Quantum free energy of a crystal with the body-centred cubic structure at T = 1/2

An infinite crystal has lattice vectors (−1, 1, 1), (1, −1, 1) and (1, 1, −1), with A of mass 1 at (0, 0, 0). Each pair along a unit vector n has energy ½κ(n·(u − u′))² in its displacements, with κ = 4 at distance √3, κ = 2 at distance 2 and κ = 1 at distance 2√2. With ħ and Boltzmann's constant 1, bound W, the excess of the quantum over the classical free energy per mode.

Bounds are rounded outwards (lower ones down, upper ones up), and the gaps between them come from the printed numbers.

W is the mean of g = T ln(sinh y/y), y = √x, over the eigenvalues x = ω² of D, the matrix of force constants. As a sum of T ln(1 + x/ν²) over Matsubara frequencies ν, g(x) has derivatives of alternating sign. Since (a − b)² ≤ 2a² + 2b² for each spring, x is at most twice the highest ω² of one atom with the rest clamped, so x ≤ 112/3.

Each site has eight springs of 4, six springs of 2 and twelve springs of 1, so its own block of D has eigenvalues 56/3, 56/3, 56/3 and it adds to tr D² 3×(56/3)² + 8×16 + 6×4 + 12×1 = 3628/3.

For k = 0, 1, …, the moments mₖ = ⟨xᵏ⟩ begin 1, 56/3, 3628/9, 258326/27, 2182631/9, 1564395811/243. The means of (112/3 − x)xᵏ begin 56/3, 2644/9, 148010/27, 9288833/81, 635696237/243.

A Gauss, Radau or Lobatto rule replaces the spectrum by a few weighted nodes with the same moments up to order K, fixing none, one or both ends of x's range as nodes. The others are the roots of a polynomial that is orthogonal under the weight which vanishes at those ends. The rule integrates a Hermite interpolant of g, whose remainder has one sign, so rules with a node at 0 give lower bounds and the others upper bounds.
K = 1: Lobatto gives (1/2) g(0) + (1/2) g(112/3), so W ≥ 0.901.
   Gauss gives g(56/3), so W ≤ 1.082.
K = 2: Radau gives (123/907) g(0) + (784/907) g(907/42), so W ≥ 1.044.
   Radau gives (784/907) g(661/42) + (123/907) g(112/3) ≈ 0.819 + 0.245, so W ≤ 1.064.
K = 3: Lobatto gives 0.07829 g(0) + 0.84311 g(18.660) + 0.078598 g(112/3) ≈ 0 + 0.91191 + 0.14175, so W ≥ 1.0536.
   Gauss, from the roots of 738x² − 27579x + 217312, gives 0.50124 g(11.291) + 0.49876 g(26.079) ≈ 0.3644 + 0.6940, so W ≤ 1.0584.
K = 4: Radau, from the roots of 733428x² − 30532368x + 283434071, gives 0.03228091 g(0) + 0.591749 g(13.9733) + 0.3759705 g(27.6564) ≈ 0 + 0.51062 + 0.54625, so W ≥ 1.05687.
   Radau, from the roots of 730026x² − 24156789x + 165794647, gives 0.377895 g(9.71622) + 0.5895947 g(23.37409) + 0.03251 g(112/3) ≈ 0.242812 + 0.756347 + 0.058632, so W ≤ 1.05780.

Gaps are relative to the last row's midpoint, W ≈ 1.06, and K = 9 is skipped.
K | W ≥ | W ≤ | gap/W
5 | 1.05716 | 1.05744 | 0.026%
6 | 1.057333 | 1.057400 | 0.0063%
7 | 1.057353 | 1.057375 | 0.0021%
8 | 1.0573644 | 1.0573706 | 0.00058%
10 | 1.05736748 | 1.05736809 | 5.8×10⁻⁵%
These rules and 12 exact moments took 0.6 s. The Wigner–Kirkwood series begins 14/9 − 907/810 + 129163/76545 − 2182631/680400 ≈ −1.085, with growing terms from the second on. Over a range of T, K = 8 gives:
T | W ≥ | W ≤
2 | 0.372867 | 0.372868
1 | 0.674059 | 0.674060
1/2 | 1.057364 | 1.057371
1/4 | 1.41091 | 1.41108
1/8 | 1.67350 | 1.67418

The derivatives of √x alternate too, so the K = 10 rules put the zero-point energy per mode at 2.1092 ≤ ⟨ω⟩/2 ≤ 2.1104.